Combining N-representability conditions on a budget: three C–H σ bonds of dimethylzinc with its C3–H9 bond stretched to 1.80 Å

Dimethylzinc (C₂H₆Zn, SMILES C[Zn]C, with its heavy atoms numbered from the left), with its C3–H9 bond stretched from 1.09 to 1.80 Å. Bond lengths in Å: C3–H7, C3–H8 1.09. We keep 6 electrons in 6 delocalized RHF/def2-SVP orbitals, named by their main parts, and freeze the other 42. Filled in the mean field: 1 = σ(C3–H7) + σ(C3–H8), 2 = σ(C3–H7) − σ(C3–H8), 3 = σ(C3–H9). Empty: 4 = σ*(C3–H9), 5 = σ*(C3–H7) − σ*(C3–H8), 6 = σ*(C3–H7) + σ*(C3–H8).

H = Σ h_pq E_pq + ½ Σ (pq|rs)(E_pq E_rs − δ_qr E_ps), where E_pq = a_p†a_q + b_p†b_q, and a and b annihilate up and down electrons. Our bounds are for this finite model, defined by these rounded integrals, with h_pq = h_qp, (pq|rs) = (qp|rs) = (rs|pq) and all others zero. Repulsion integrals under 12 were replaced by their mean field. All energies are in millihartree.
h11 = −2976, h22 = −2640, h33 = −2159, h44 = −2107, h55 = −1933, h66 = −1936, h13 = 47, h14 = −121, h16 = −323, h25 = −226, h34 = −395, h36 = 12, h46 = 14
(11|11) = 592, (11|22) = 528, (11|33) = 352, (11|44) = 412, (11|55) = 513, (11|66) = 555, (22|22) = 525, (22|33) = 334, (22|44) = 387, (22|55) = 516, (22|66) = 508, (33|33) = 453, (33|44) = 469, (33|55) = 344, (33|66) = 327, (44|44) = 532, (44|55) = 409, (44|66) = 387, (55|55) = 544, (55|66) = 510, (66|66) = 562
(12|12) = 142, (13|13) = 38, (14|14) = 38, (15|15) = 50, (16|16) = 106, (23|23) = 13, (24|24) = 14, (25|25) = 112, (26|26) = 67, (34|34) = 149, (35|35) = 14, (36|36) = 16, (45|45) = 20, (46|46) = 23, (56|56) = 103
(11|13) = −39, (11|14) = 22, (11|16) = 87, (11|25) = 26, (11|34) = 116, (22|13) = −34, (22|14) = 17, (22|16) = 40, (22|25) = 35, (22|34) = 108, (33|13) = 39, (33|14) = 21, (33|16) = 50, (33|25) = 56, (33|34) = −28, (44|13) = 36, (44|14) = 36, (44|16) = 83, (44|25) = 89, (55|13) = −26, (55|14) = 24, (55|16) = 45, (55|25) = 55, (55|34) = 119, (66|13) = −46, (66|16) = 71, (66|34) = 115
(12|15) = −27, (12|23) = −20, (12|26) = −56, (12|35) = 28, (12|45) = 28, (12|56) = 106, (13|14) = 26, (13|25) = 19, (13|34) = −23, (13|46) = 14, (14|16) = 14, (14|25) = 23, (14|34) = 24, (14|46) = 21, (15|23) = 14, (15|24) = 12, (15|26) = 50, (15|56) = −40, (16|25) = 75, (16|34) = 39, (16|36) = −23, (23|26) = 12, (23|56) = −20, (24|45) = 13, (25|34) = 35, (25|36) = −21, (26|35) = −18, (26|56) = −62, (35|45) = 15, (35|56) = 22, (36|46) = 16, (45|56) = 18

What is the best lower bound on the energy E of the lowest singlet that we can find, if the conditions that we add to P, Q and G may cost 800 in all? The variational 2-RDM (two-electron reduced density matrix) lower bound, or bootstrap, is a semidefinite program. Its unknowns are the one- and two-body moments (expectation values), and it minimizes ⟨H⟩ under conditions that the true state meets. The moments that it finds, the minimizer, need not be those of any state. They can be taken real, and averaged over spin rotations and the changes of orbitals' signs that leave H unchanged. We start with the sum rules ⟨N⟩ = 6, ⟨E_pq N⟩ = 6⟨E_pq⟩ and ⟨S²⟩ = 0, and with ⟨O†O⟩ ≥ 0 for every O that removes two electrons (the P condition), adds two (Q) or moves one (G).

For orbital 1, say, n1 = E11, m1 = 2 − n1, S1 is its spin, and s1 and d1 project on single and double occupation. A configuration lists the number of electrons in each orbital. The upper bound comes from a trial state, here the lowest singlet eigenvector, at −9579.435. Its main configurations, with their weights rounded down, are 222000 93.4%, 220200 4.4%, 112011 0.52%, 202020 0.44%, 022002 0.23%, 202002 0.15%. Numbers are computed in floating point unless they are called proved. Proved bounds are rounded outwards. Unproved energies and gains can be off by 1 in their last digit, as we round them so that they add up. Working uses the printed numbers, an expectation value given without working uses the unrounded moments, and a 0 may be a small number rounded.

P, Q and G give −9584.733, which leaves a gap of 5.298. We show a few of the moments, rounded, in units of 10⁻⁴. We mostly pick ones that differ a lot from the trial state's, or that a test below depends on.
moment | meaning | trial state | minimizer
d4 | σ*(C3–H9) doubly occupied | 467 | 488
m1n4 | holes in orbital 1 times electrons in σ*(C3–H9) | 75 | 200
m2m3 | holes in orbital 2 times holes in σ(C3–H9) | 40 | 143
m3n4 | holes in σ(C3–H9) times electrons in σ*(C3–H9) | 1855 | 1922
n4n6 | electrons in σ*(C3–H9) times electrons in orbital 6 | 31 | 154
S1·S4 | spin correlation of orbital 1 and σ*(C3–H9) | 0 | 12
E41² | a pair from orbital 1 to σ*(C3–H9) | −364 | −898
Against the trial state, the minimizer changes the terms of H that move no electrons by +5.88. Among the others, it saves most on moving a pair from orbital 1 to σ*(C3–H9) (−2.03), then two electrons from orbital 1 and σ(C3–H9) to σ*(C3–H9) and orbital 6 (−1.79), then two electrons from orbitals 1 and 2 to σ*(C3–H9) and orbital 5 (−1.52).
With K = n4 + n5 + n6 electrons excited, ⟨K(K − 1)⟩/⟨K⟩ would be 1 for double excitations alone. It is 1.06 in the trial state and 1.51 in the minimizer, whose excitations come in larger bunches.

Erdahl's T1 condition is ⟨O†O + OO†⟩ ≥ 0 for any sum O of products of three annihilators. The three-body terms cancel. T2 is like T1, but for products of a creator followed by two annihilators. The negative eigenvalues of the whole T1 matrix, over spin orbitals, add up to −1492 in those units, with most weight on products of the orbitals 134 (9%), 345 (7%), 256 (5%) and 126 (5%). Those of T2 add up to −7199, led by 1†34 (3%), 6†34 (3%), 2†16 (2%) and 5†16 (2%).

To find the numbered tests, we scan thousands of simple inequalities at the minimizer, and pick a few that it breaks, favouring short ones with a large estimated gain.

(1) This tests the amplitude for moving an electron from orbital 1 to σ(C3–H9) with the T2 operators u = E23a4, v = E21a4 and w = E54a4, writing (u,v) for ⟨u†v + vu†⟩.
(u,u) = ⟨m3 − ½ m2m3 + ½ m2n4 − ½ m3n4 − 2 S2·S3⟩ = 982 − ½(143) + ½(124) − ½(1922) − 2(8) = −4.5, which is already impossible
(v,v) = ⟨m1 − ½ m1m2 − ½ m1n4 + ½ m2n4 − 2 S1·S2⟩ = 206 − ½(154) − ½(200) + ½(124) − 2(−35) = 161
(w,w) = ⟨½ n5 + d4 − ½ n4n5⟩ = ½(219) + 488 − ½(118) = 538.5
(u,v) = ⟨−E31 + ½ E31n4 + E32E21⟩ = −(−96) + ½(−241) + (−26) = −50.5
(u,w) = ⟨½ E32E54⟩ = ½(−169) = −84.5
(v,w) = ⟨½ E12E54⟩ = ½(−97) = −48.5
For O = 7u + 2v + w, (O,O) = 49(−4.5) + 4(161) + 538.5 + 28(−50.5) + 14(−84.5) + 4(−48.5) = −1829, which is impossible. The trial state gives 917.

(2) W = S3·S4 − S1·S4 vanishes unless σ*(C3–H9) has an unpaired electron. If only orbital 3 has one too, W ≥ −¾, and if only 1 has, W ≥ −¼. If both have, W is 0 in the quartet and ±½√3 in the doublets. So, rounding down, W ≥ −⅞ s4.
⟨⅞ s4 + S3·S4 − S1·S4⟩ = ⅞(24) + (−20) − 12 = −11, which is impossible. The trial state gives 10.2.

(3) This tests the amplitude for moving two electrons from σ(C3–H9) and orbital 5 to orbitals 2 and 6 with the T2 operators u = E23a4, v = E56a4 and w = E54a4.
(u,u) = ⟨m3 − ½ m2m3 + ½ m2n4 − ½ m3n4 − 2 S2·S3⟩ = 982 − ½(143) + ½(124) − ½(1922) − 2(8) = −4.5, which is already impossible
(v,v) = ⟨n5 − ½ n4n5 + ½ n4n6 − ½ n5n6 − 2 S5·S6⟩ = 219 − ½(118) + ½(154) − ½(155) − 2(−37) = 233.5
(w,w) = ⟨½ n5 + d4 − ½ n4n5⟩ = ½(219) + 488 − ½(118) = 538.5
(u,v) = ⟨E23E65⟩ = 66
(u,w) = ⟨½ E32E54⟩ = ½(−169) = −84.5
(v,w) = ⟨½ n4E64 + ½ E54E65⟩ = ½(17) + ½(51) = 34
For O = 7u − 2v + w, (O,O) = 49(−4.5) + 4(233.5) + 538.5 − 28(66) + 14(−84.5) − 4(34) = −1915, which is impossible. The trial state gives 856.

(4) The spin of orbital 1 can couple to σ*(C3–H9) only while that holds one electron, and S1·S4 is −¾ in a singlet and ¼ in a triplet. So S1·S4 ≤ ¼ s4.
⟨¼ s4 − S1·S4⟩ = ¼(24) − 12 = −6, which is impossible. The trial state gives 9. Mixing in 6/15 ≈ 40% of the trial state would repair it, so alone it can close at most that much of the gap.

T2′ extends T2 by letting each of its two squares add its own single annihilators, on any of the same orbitals, to O. Braces limit O to some orbitals. Three sets in braces give the orbitals for each of O's three factors. Doublet or quartet limits O to that spin.
A condition's cost is its number of Lagrange multipliers: one for an equation or inequality, and r(r + 1)/2 for each spin block with r rows, which makes 2034 for P, Q and G. Its least eigenvalue is that of its matrix at the current minimizer, in the moments' units, with a row for each distinct product of operators. Its gain is the rise in the bound when we add it and solve again.
These are the candidates, each tried on its own. Some come from the tests. The others are of types drawn at random, with any orbitals picked from many choices for a large estimated gain, at this minimizer or at the one with another candidate added.
condition | cost | least eigenvalue | gain
(a) (4) alone | 1 | – | 0.022
(b) T2 on {2,5}†{4}{1,3,4} | 65 | −23 | 0.087
(c) quartet T2 on {2,3,5}†{1,5,6}{2,5,6} | 171 | −22 | 0.579
(d) T1 on {1,3,4,5} | 220 | −29 | 0.790
(e) doublet T2 on {3,4,5,6}†{1,5}{1,6} | 406 | −17 | 0.263
(f) T2′ on {1,3,4,6}†{4}{1,3,4} | 442 | −32 | 0.525
(g) quartet T2 on {1,3,4,5,6}†{1,5,6}{2,5,6} | 465 | −21 | 1.366
(h) T1 on {5,6}{1,2,3,6}{1,3,5,6} | 510 | −26 | 1.290

Do the gains add? We try some pairs.
conditions | cost | sum of their gains | gain together
(a) and (b) | 66 | 0.109 | 0.087
(a) and (c) | 172 | 0.601 | 0.579
(b) and (c) | 236 | 0.666 | 0.593
(b) and (f) | 507 | 0.612 | 0.552
(b) and (g) | 530 | 1.453 | 1.389
(b) and (h) | 575 | 1.377 | 1.326
(c) and (d) | 391 | 1.369 | 1.130
(c) and (f) | 613 | 1.104 | 0.984
(d) and (e) | 626 | 1.053 | 0.976
(d) and (h) | 730 | 2.080 | 1.806
(e) and (g) | 871 | 1.629 | 1.366
(f) and (h) | 952 | 1.815 | 1.566
Of these pairs, (d) and (h) overlap most, by 0.274. No pair gains much more than its parts.

These are all the combinations that fit the budget and leave no room for another candidate.
conditions | cost | sum of their gains | gain together
(a), (b), (c) and (d) | 457 | 1.478 | 1.130
(a), (b), (c) and (e) | 643 | 0.951 | 0.664
(a), (b), (c) and (f) | 679 | 1.213 | 0.985
(a), (b), (c) and (g) | 702 | 2.054 | 1.427
(a), (b), (c) and (h) | 747 | 1.978 | 1.426
(a), (b), (d) and (e) | 692 | 1.162 | 0.979
(a), (b), (d) and (f) | 728 | 1.424 | 1.131
(a), (b), (d) and (g) | 751 | 2.265 | 1.759
(a), (b), (d) and (h) | 796 | 2.189 | 1.809
(a), (c), (d) and (e) | 798 | 1.654 | 1.170
We keep (a), (b), (d) and (h). Adding up the separate gains would have chosen (a), (b), (d) and (g), and lost 0.050.

The gap is now 3.489. What is still wrong with the minimizer?
moment | meaning | trial state | minimizer
d4 | σ*(C3–H9) doubly occupied | 467 | 494
m2n4 | holes in orbital 2 times electrons in σ*(C3–H9) | 41 | 129
n4n6 | electrons in σ*(C3–H9) times electrons in orbital 6 | 31 | 116
E31E64 | electrons from orbital 1 to σ(C3–H9) and from σ*(C3–H9) to orbital 6 | −148 | −280
E41E52 | electrons from orbital 1 to σ*(C3–H9) and from orbital 2 to orbital 5 | −334 | −591
Against the trial state, the minimizer changes the terms of H that move no electrons by +4.59. Among the others, it saves most on moving two electrons from orbitals 1 and 2 to σ*(C3–H9) and orbital 5 (−1.78), then two electrons from orbital 1 and σ(C3–H9) to σ*(C3–H9) and orbital 6 (−1.66), then a pair from orbital 1 to orbital 6 (−1.19).
⟨K(K − 1)⟩/⟨K⟩ is 1.34, against 1.06 in the trial state.

The negative eigenvalues of T1 add up to −794, led by 345 (8%), 146 (7%), 134 (6%) and 145 (6%). Those of T2 add up to −3594, led by 4†34 (3%), 2†16 (3%), 6†34 (3%) and 4†14 (2%).

(5) This tests the amplitude for moving two electrons from orbital 1 and σ*(C3–H9) to σ(C3–H9) and orbital 6 with the T2 operators u = E46a4, v = n4a6 and w = E31a4.
(u,u) = ⟨n4 − d4 − 2 S4·S6⟩ = 1013 − 494 − 2(1) = 517
(v,v) = ⟨n4 + 2 d4⟩ = 1013 + 2(494) = 2001
(w,w) = ⟨m1 − ½ m1m3 − ½ m1n4 + ½ m3n4 − 2 S1·S3⟩ = 180 − ½(115) − ½(153) + ½(1928) − 2(−16) = 1042
(u,v) = ⟨−½ n4 − d4⟩ = −½(1013) − 494 = −1000.5
(u,w) = ⟨E31E64⟩ = −280
(v,w) = ⟨−½ E31E64⟩ = −½(−280) = 140
For O = 6u + 3v + w, (O,O) = 36(517) + 9(2001) + 1042 + 36(−1000.5) + 12(−280) + 6(140) = −875, which is impossible. The trial state gives 966.

Leaving out each addition in turn would lose 0.003, 0.000, 0.470 and 1.013. So T2 on {2,5}†{4}{1,3,4} could now be dropped. For comparison, P, Q and G would leave 0.897 with all of T1 at a cost of 2695, or 0.083 with all of T2′ at a cost of 30201.

For the conditions that we kept, the Lagrange multipliers write H as a constant plus terms with nonnegative expectation values (a sum-of-squares certificate, too long to print). Rounding them and the trial state, checking in exact arithmetic and rounding the result outwards proves −9582.925 ≤ E ≤ −9579.435.
Evaluating the certificate in the trial state shows where the remaining gap is, rounded so as to add up: 0.206 in P, 0.653 in Q, 1.772 in G, 0.035 in (4), 0.142 in T1 on {1,3,4,5} and 0.681 in T1 on {5,6}{1,2,3,6}{1,3,5,6}. The other condition has under 0.001.